Casimir bounds for spins 3/2 on a triangulated polyhedron with 11 vertices

All 11 sites have spin s = 3/2. H = Σ J Sᵢ·Sⱼ over 27 bonds:
J = 1 on the path 1–2–…–11, 1–3, 1–6, 1–8, 2–4, 2–5, 2–6, 3–8, 3–9, 4–9, 4–11, 5–7, 5–11, 6–8, 7–10, 7–11, 8–10, 9–11
Bound E₀, the lowest of its 4,194,304 energies, by splitting H into solvable pieces.

Bounds, including those in the coupled state's steps, are rounded outwards (lower ones down, upper ones up). Gaps, the slack and its shares come from the printed numbers.

If H is a sum of pieces, E₀ is at least the sum of their lowest eigenvalues. S(A) sums the spins on the sites A, so S(A)² = Σ s(s+1) + 2Σ Sᵢ·Sⱼ. Two such spins of sizes a and b, coupled to c (written a ⊗ b → c), have S(A)·S(B) = [c(c+1) − a(a+1) − b(b+1)]/2. Images are under the 4 symmetries generated by (3 6)(4 5)(7 9) and (1 10)(2 11)(3 7)(4 5)(6 9).

Minimizing each bond, E₀ ≥ −27×(3/2)×(3/2 + 1) = −101.25. That would need S₈·S(1,3,6,7,9,10) = −6×3.75 = −22.5, below its minimum −15.

A star is a site with some of its neighbours. A linear program shares the couplings among stars:
  0.5 S₈·S(1,3,6,7,9,10) ≥ −0.5×(3/2)×(9 + 1) = −7.5
  0.5 S₂·S(1,3,4,5,6) ≥ −0.5×(3/2)×(15/2 + 1) = −6.375; likewise S₁₁·S(4,5,7,9,10)
  0.5 S₃·S(1,2,4,8,9) ≥ −0.5×(3/2)×(15/2 + 1) = −6.375; likewise S₆·S(1,2,5,7,8), S₇·S(5,6,8,10,11) and S₉·S(3,4,8,10,11)
  0.5 S₄·S(2,3,5,9,11) ≥ −0.5×(3/2)×(15/2 + 1) = −6.375; likewise S₅·S(2,4,6,7,11)
  0.5 S₁·S(2,3,6,8) ≥ −0.5×(3/2)×(6 + 1) = −5.25; likewise S₁₀·S(7,8,9,11)
Pairs in several pieces get their full J: 2×0.5 = 1 on 1–2, 1–3, 1–8, 2–3, 2–4, 3–4, 3–8, 3–9, 4–5 (and pairs equivalent by symmetry). So E₀ ≥ −7.5 − 2×6.375 − 4×6.375 − 2×6.375 − 2×5.25 = −69. No weights do better: ⟨Sᵢ·Sⱼ⟩ = −3.75 on 1–2, 4–5; −2.25 on 1–3, 1–8, 2–3, 2–4, 3–4; −2.625 on 3–8; −3.375 on 3–9 (and images) obeys all such inequalities at this energy. But it makes S(3,8,9)² = 11.25 + 2×(−2×2.625 − 3.375) = −6, below its minimum 0.75.

Adding triangles:
  0.25 S(1,2,3)² ≥ 0.25×(1/2)×(3/2) = 0.1875; likewise S(1,2,6)², S(7,10,11)² and S(9,10,11)²
  0.25 S(1,3,8)² ≥ 0.25×(1/2)×(3/2) = 0.1875; likewise S(1,6,8)², S(7,8,10)² and S(8,9,10)²
  0.25 S(2,3,4)² ≥ 0.25×(1/2)×(3/2) = 0.1875; likewise S(2,5,6)², S(4,9,11)² and S(5,7,11)²
  0.25 S(2,4,5)² ≥ 0.25×(1/2)×(3/2) = 0.1875; likewise S(4,5,11)²
  0.25 S(3,4,9)² ≥ 0.25×(1/2)×(3/2) = 0.1875; likewise S(5,6,7)²
  0.25 S(3,8,9)² ≥ 0.25×(1/2)×(3/2) = 0.1875; likewise S(6,7,8)²
Pairs in several pieces get their full J: 2×0.5 = 1 on 1–2, 1–3, 1–8, 2–3, 2–4, 3–4, 3–8, 3–9, 4–5 (and pairs equivalent by symmetry). Subtract the squares' s(s+1) terms, 13.5×3.75 = 50.625. So E₀ ≥ 4×0.1875 + 4×0.1875 + 4×0.1875 + 2×0.1875 + 2×0.1875 + 2×0.1875 − 50.625 = −47.25. Bicliques such as S(2,8)·S(1,3,6) gain nothing.

Any state's mean energy bounds E₀ from above. A collinear state with 2, 4, 7, 8, 9 down frustrates 1–3, 1–6, 2–4, 4–9, 5–6, 5–11, 7–8, 8–9, 10–11 and gives −18×2.25 + 9×2.25 = −20.25. In a coupled state Sᵢ acts as gᵢS(A) (projection theorem), with g = 1 at first. Joining A to B adds the energy K times the product S(A)·S(B), where K = Σ J gᵢgⱼ over the bonds between them:
  Align S(1,7,9) to 9/2: g = 1/3.
  Align S(4,6) to 3: g = 1/2.
  Align S(8,11) to 3: g = 1/2.
  S(4,6) with S₅, 3 ⊗ 3/2 → 5/2: product (8.75 − 12 − 3.75)/2 = −3.5, K = 2×1×(1/2) = 1, energy −3.5; g scales by (12 − 3.5)/8.75 = 34/35 and 1/35.
  S₃ with S(4,5,6), 3/2 ⊗ 5/2 → 4: product (20 − 3.75 − 8.75)/2 = 3.75, K = 1×(17/35) = 17/35, energy 51/28; g scales by (3.75 + 3.75)/20 = 3/8 and 5/8.
  S₂ with S(3,4,5,6), 3/2 ⊗ 4 → 5/2: product (8.75 − 3.75 − 20)/2 = −7.5, K = 1×(3/8) + 2×1×(17/56) + 1×(1/56) = 1, energy −7.5; g scales by (3.75 − 7.5)/8.75 = −3/7 and 10/7.
  S(2…6) with S₁₀, 5/2 ⊗ 3/2 → 4: product (20 − 8.75 − 3.75)/2 = 3.75, K = 0, energy 0; g scales by (8.75 + 3.75)/20 = 5/8 and 3/8.
  S(1,7,9) with S(2…6,10), 9/2 ⊗ 4 → 7/2: product (15.75 − 24.75 − 20)/2 = −14.5, K = 1×(−15/56)×(1/3) + 2×1×(1/3)×(75/224) + 3×1×(425/1568)×(1/3) + 1×(25/1568)×(1/3) + 2×1×(1/3)×(3/8) = 1553/2352, energy < −9.574; g scales by (24.75 − 14.5)/15.75 = 41/63 and 22/63.
  S(1…7,9,10) with S(8,11), 7/2 ⊗ 3 → 1/2: product (0.75 − 15.75 − 12)/2 = −13.5, K = 5×1×(41/189)×(1/2) + 1×(275/2352)×(1/2) + 2×1×(4675/49392)×(1/2) + 1×(275/49392)×(1/2) + 2×1×(11/84)×(1/2) = 1097/1323, energy −1097/98.
So E₀ ≤ −3.5 + 51/28 − 7.5 − 9.574 − 1097/98 < −29.946, with S = 1/2.

method | certified E₀ | relative gap to −33.454
27 bonds | ≥ −101.250 | 203%
+ 287 stars | ≥ −69.000 | 106%
+ 18 triangles | ≥ −47.250 | 41%
+ 33 bicliques | ≥ −47.250 | 41%
+ mixtures of S(A)², S(B)², S(A)·S(B) on pairs, ≤ 6 connected sites, stars or bicliques (0.3 s) | ≥ −37.570 | 12%
SDP, ⟨O†O⟩ ≥ 0 for O linear in the spins (20 moments, <0.1 s) | ≥ −43.970 | 31%
SDP, O quadratic (456 moments, 0.3 s) | ≥ −34.851 | 4.2%
collinear | ≤ −20.250 | 39%
coupled | ≤ −29.946 | 10%
matrix-product state (80 multiplets kept, S = 1/2, 2 s) | ≤ −33.454 | 0

Uncertified ⟨Sᵢ·Sⱼ⟩, averaged over images, in the matrix-product state (coupled state in brackets): −0.79 (0.21) on 1–2, −1.52 (−1.64) on 1–3, −1.90 (−1.17) on 1–8, −1.70 (−2.00) on 2–3, −1.13 (−0.77) on 2–4, −0.53 (−0.33) on 3–4, −0.65 (−1.09) on 3–8, −2.08 (−1.46) on 3–9, −1.78 (−1.75) on 4–5. The last split's slack, −33.454 + 47.25 = 13.796, divides among its pieces by how far their means in that state (from unrounded correlations) exceed their minima:
piece | mean | minimum | share with images
0.25 S(2,3,4)² | 1.13 | 0.1875 | 27%
0.25 S(1,2,3)² | 0.81 | 0.1875 | 18%
0.25 S(1,3,8)² | 0.78 | 0.1875 | 17%
0.25 S(3,4,9)² | 1.24 | 0.1875 | 15%
0.25 S(3,8,9)² | 1.12 | 0.1875 | 14%
0.25 S(2,4,5)² | 0.79 | 0.1875 | 9%